Consistent marginals for the spin-(1, ½) Heisenberg ladder with unequal legs, and with a field along x

Each cell n ∈ ℤ has spins aₙ and bₙ of lengths 1 and ½ (ħ = 1), and

H = Σₙ [aₙ·aₙ₊₁ + 0.5 bₙ·bₙ₊₁ + 0.75 aₙ·bₙ − 0.5 (aˣₙ + bˣₙ)].

Bound the ground-state energy per cell, e, by requiring a cluster's density matrix to look translation invariant.

Gaps and percentages come from the printed, rounded numbers, unless stated otherwise.

On the consecutive sites a₁, b₁, a₂, b₂, a₃ (written a₁…a₃), sharing each term equally among its copies gives

K = (1/2) (a₁·a₂ + a₂·a₃ + b₁·b₂) + (3/8) (a₁·b₁ + a₂·b₂) − (1/6) (aˣ₁ + aˣ₂ + aˣ₃) − (1/4) (bˣ₁ + bˣ₂),

whose translates add up to H. The lowest of the 108 levels of K is −2.3371. So e ≥ −2.338 (bounds are verified and rounded outwards). Averaged over translations, the true state has the same reduced density matrix (marginal) on a₁b₁a₂ and a₂b₂a₃, and minimizing ⟨K⟩ under that condition raises the bound to −2.154. To see what matters, each row below requires one more operator to have the same mean on all its copies in the cluster. Each was picked for its gain and simplicity, from up to 13 tried at that step.

operator | copies' means in the previous optimal density matrix | e ≥ | part of the full gain so far | lost if only this row is dropped (from unrounded values)
aˣₙ | 0.63, −0.49, 0.75 | −2.198 | 76% | 0.6%
aₙ·bₙ | −0.74, −0.55 | −2.179 | 86% | 11%
bˣₙaˣₙ₊₁ | 0.117, 0.047 | −2.175 | 89% | under 0.1%
bˣₙ | 0.087, 0.016 | −2.173 | 90% | under 0.1%
aˣₙbˣₙaˣₙ₊₁ | −0.008, −0.028 | −2.172 | 90% | 1%
bˣₙ(aˣₙ₊₁)² | 0.035, 0.022 | −2.170 | 91% | 1%
aˣₙ(aˣₙ₊₁)² | 0.021, 0.0005 | −2.169 | 92% | 0.6%

The multipliers of these conditions add terms that cancel between translates. Rounded, they give the certificate

K′ = 0.5 a₁·a₂ + 0.5 a₂·a₃ + 0.5 b₁·b₂ + 0.12 a₁·b₁ + 0.63 a₂·b₂ − 0.18 aˣ₁ − 0.2 aˣ₂ − 0.12 aˣ₃ − 0.28 bˣ₁ − 0.22 bˣ₂ + 0.24 aˣ₁bˣ₁aˣ₂ − 0.24 aˣ₂bˣ₂aˣ₃ + 0.3 bˣ₁(aˣ₂)² − 0.3 bˣ₂(aˣ₃)² + 0.12 aˣ₁(aˣ₂)² − 0.12 aˣ₂(aˣ₃)².

The multiplier of bˣₙaˣₙ₊₁ rounds to zero. The lowest of the 108 levels of K′ is −2.1692. So e ≥ −2.170. The last row's −2.169 uses the multipliers before rounding, and the full −2.154 uses all the conditions, in separate certificates.

Matrix-product states of bond dimension χ give e ≤ −1.903 (χ = 2), −1.969 (χ = 4), −1.994 (χ = 8), −1.999 (χ = 16) and −2.000 (χ = 32). The best product state found has −1.554, so the correlation energy is about 0.446. The table's three lower bounds impose no condition, equal means for the terms of H, and equal marginals. The gap from the third to −2.000 is given relative to the correlation energy.

best cluster tried of each length | states | no condition | terms of H | marginals | gap | time
a₁…b₂ | 36 | −2.586 | −2.586 | −2.586 | 131% | 0.3 s
a₁…a₃ | 108 | −2.338 | −2.177 | −2.154 | 35% | 0.1 s
b₁…a₄ | 216 | −2.361 | −2.140 | −2.097 | 22% | 0.8 s

Hence −2.097 ≤ e ≤ −2.000. The lower bound comes from the marginals on b₁…a₄, by a separate certificate that is not printed. On b₁…a₄, operators outside H close 31% of the gap left at −2.140.

uncertified mean (a selection) | optimum on 5 spins | on 6 | trial state
aₙ·aₙ₊₁ | −1.414 | −1.356 | −1.276
bₙ·bₙ₊₁ | −0.474 | −0.370 | −0.318
aₙ·bₙ | −0.619 | −0.689 | −0.673
aˣₙ | 0.035 | 0.039 | 0.051
bˣₙ | 0.042 | 0.039 | 0.071
bˣₙaˣₙ₊₁ | 0.130 | 0.113 | 0.091
aˣₙbˣₙaˣₙ₊₁ | −0.021 | −0.016 | −0.031
bˣₙ(aˣₙ₊₁)² | 0.029 | 0.027 | 0.047

The optimum has entropy 1.63 bits on a₁…a₃ but 2.32 on a₁b₁a₂, a drop that no translation-invariant state can have. On b₁…a₄ the drop is 0.42 bits.

With coefficient g on O = aˣₙ + bˣₙ, equal marginals within a₁…a₃ and freshly optimized trial states with χ ≤ 16 give:

g | e ≥ | e ≤ | product state | gap | ⟨O⟩ at the optimum | in the trial state
−0.25 | −2.140 | −1.978 | −1.513 | 35% | 0.036 | 0.047
−0.5 | −2.154 | −1.999 | −1.554 | 35% | 0.077 | 0.123
−0.75 | −2.181 | −2.041 | −1.621 | 33% | 0.148 | 0.214
−1 | −2.232 | −2.107 | −1.714 | 32% | 0.267 | 0.311
−1.5 | −2.421 | −2.311 | −1.976 | 33% | 0.493 | 0.505